Charge transfer with four strictly correlated electrons on 9 sites of a square lattice

A finite lattice model has four electrons, at most one per site. The sites are A (1,0), B (1,1), C (2,1), D (3,1), E (0,2), F (1,2), G (2,2), H (3,2), J (0,3):

    A
    B C D
  E F G H
  J

The screened pair energy 200 exp(−r/2)/r is rounded to w = 121, 70, 37, 29, 17, 15, 13, 9 at squared distances r² = 1, 2, 4, 5, 8, 9, 10, 13. For 0 ≤ x ≤ 0.9 the mean occupations are ρ = A 1 − x, B 0.5, C 0.4, D x, E 0.3, F 0.4, G 0.4, H 0.9 − x, J 0.1 + x. A plan is a mixture of configurations (lists of occupied sites) with these means, and V(x) is the least mean repulsion of any plan.

The pair energies are
    B   C   D  E   F   G   H   J
A 121  70  29 29  37  29  17  13
B     121  37 70 121  70  29  29
C         121 29  70 121  70  17
D             13  29  70 121   9
E                121  37  15 121
F                    121  37  70
G                        121  29
H                             13

Lower bounds. For a potential u on the sites, let c be the least of repulsion minus summed u over the 126 configurations. Averaging over a plan gives V(x) ≥ c + Σ u_i ρ_i(x), a line of slope u_D + u_J − u_A − u_H. Each u below is optimal at the stated x, and a configuration that attains c is in brackets.
1. At x = 0, u = (108, 198, 137, 55, 59, 140, 165, 96, 0) has c = 281 − 461 = −180 (ABEH) and Σuρ = 487.9 − 149x, so V ≥ 307.9 − 149x.
2. At x = 0.9, u = (6, 104, 135, 45, 124, 130, 89, 0, 71) has c = 277 − 342 = −65 (ACFJ) and Σuρ = 243.9 + 110x, so V ≥ 178.9 + 110x.
3. Lines 1 and 2 cross at x ≈ 0.50, where u = (57, 159, 114, 24, 53, 124, 79, 24, 0) has c = 222 − 240 = −18 (ABHJ) and Σuρ = 300.8 − 57x, so V ≥ 282.8 − 57x.
4. Lines 1 and 3 cross at x ≈ 0.27, where u = (69, 159, 114, 22, 53, 124, 132, 63, 0) has c = 291 − 360 = −69 (ABGJ) and Σuρ = 369.1 − 110x, so V ≥ 300.1 − 110x.
5. Lines 2 and 3 cross at x ≈ 0.62, where u = (0, 102, 129, 39, 88, 100, 55, 0, 35) has c = 230 − 217 = 13 (ACEH) and Σuρ = 194.5 + 74x, so V ≥ 207.5 + 74x.
6. Lines 3 and 4 cross at x ≈ 0.33, where u = (69, 159, 114, 22, 53, 124, 93, 24, 0) has c = 291 − 321 = −30 (ABGJ) and Σuρ = 318.4 − 71x, so V ≥ 288.4 − 71x.
7. Lines 3 and 5 cross at x ≈ 0.57, where u = (24, 126, 114, 24, 53, 124, 79, 24, 0) has c = 230 − 215 = 15 (ACEH) and Σuρ = 251.3 − 24x, so V ≥ 266.3 − 24x.
8. Lines 2 and 5 cross at x ≈ 0.79, where u = (2, 104, 131, 41, 90, 100, 55, 0, 37) has c = 230 − 223 = 7 (ACEH) and Σuρ = 199.1 + 76x, so V ≥ 206.1 + 76x.

Upper bounds. At both ends, and wherever the highest line changes, a plan attains it:
x = 0: 0.4 ACFH + 0.2 ABEH + 0.2 ABGH + 0.1 ABGJ + 0.1 AEGH costs 0.4·301 + 0.2·281 + 0.2·387 + 0.1·291 + 0.1·248 = 307.9.
Lines 1 and 4, x = 7.8/39 = 0.2: 0.4 ACFH + 0.2 ABHJ + 0.2 BDEG + 0.1 ABGJ + 0.1 AEGH costs 0.4·301 + 0.2·222 + 0.2·297 + 0.1·291 + 0.1·248 = 278.1.
Lines 4 and 6, x = 11.7/39 = 0.3: 0.3 ACFH + 0.2 BDEG + 0.1 ABGJ + 0.1 ABHJ + 0.1 ACEH + 0.1 AFHJ + 0.1 BDGJ costs 0.3·301 + 0.2·297 + 0.1·291 + 0.1·222 + 0.1·230 + 0.1·187 + 0.1·244 = 267.1.
Lines 6 and 3, x = 5.6/14 = 0.4: 0.2 ACFH + 0.2 BDEG + 0.2 BDGJ + 0.1 ABHJ + 0.1 ACEH + 0.1 ACFJ + 0.1 AFHJ costs 0.2·301 + 0.2·297 + 0.2·244 + 0.1·222 + 0.1·230 + 0.1·277 + 0.1·187 = 260.
Lines 3 and 7, x = 16.5/33 = 0.5: 0.2 BDEG + 0.2 BDGJ + 0.1 ACEH + 0.1 ACFH + 0.1 ACFJ + 0.1 ADFJ + 0.1 AFHJ + 0.1 BCHJ costs 0.2·297 + 0.2·244 + 0.1·230 + 0.1·301 + 0.1·277 + 0.1·187 + 0.1·187 + 0.1·279 = 254.3.
Lines 7 and 5, x = 58.8/98 = 0.6: 0.2 ADFJ + 0.2 BDEG + 0.2 BDGJ + 0.1 ACEH + 0.1 ACFJ + 0.1 BCHJ + 0.1 CFHJ costs 0.2·187 + 0.2·297 + 0.2·244 + 0.1·230 + 0.1·277 + 0.1·279 + 0.1·277 = 251.9.
Lines 5 and 8, x = 1.4/2 = 0.7: 0.2 ADFJ + 0.2 BDEG + 0.2 BDGJ + 0.1 ACFJ + 0.1 BCHJ + 0.1 CDFJ + 0.1 CEHJ costs 0.2·187 + 0.2·297 + 0.2·244 + 0.1·277 + 0.1·279 + 0.1·316 + 0.1·265 = 259.3.
Lines 8 and 2, x = 27.2/34 = 0.8: 0.3 BDGJ + 0.2 CDFJ + 0.1 ACFJ + 0.1 ADFJ + 0.1 BDEG + 0.1 BDEJ + 0.1 CEHJ costs 0.3·244 + 0.2·316 + 0.1·277 + 0.1·187 + 0.1·297 + 0.1·279 + 0.1·265 = 266.9.
x = 0.9: 0.3 BDGJ + 0.3 CDFJ + 0.2 BDEJ + 0.1 ADFJ + 0.1 CEGJ costs 0.3·244 + 0.3·316 + 0.2·279 + 0.1·187 + 0.1·354 = 277.9.
Mixing neighbouring plans attains it in between, so V is exact throughout. Its greatest sag below its end-to-end chord is 36.93, and relative to that the largest gap was 56% with 2 lines, 17% with 3 or 4, 6.7% with 5 or 6 and 0.51% with 7.

At a kink two potentials are optimal, so their difference stops a combination of counts n from fluctuating:
x | slope | in every optimal plan
0.2 | −149 → −110 | 33n(J) + 27n(E) + 17n(F) + 10n(C) − 6n(AB) = 21, and also n(CEJ) = 1
0.3 | −110 → −71 | n(GH) = 1
0.4 | −71 → −57 | n(D) − 6n(A) − 7n(G) = −6, and also n(AG) = 1
0.5 | −57 → −24 | n(AB) = 1
0.6 | −24 → 74 | 59n(EJ) + 39n(CD) = 98
0.7 | 74 → 76 | n(FGH) = 1
0.8 | 76 → 110 | 15n(EGJ) + 13n(F) − 2n(BH) = 28, and also n(BFH) = 1
For any bias b between −24 and 74, V(x) − bx is least at x = 0.6.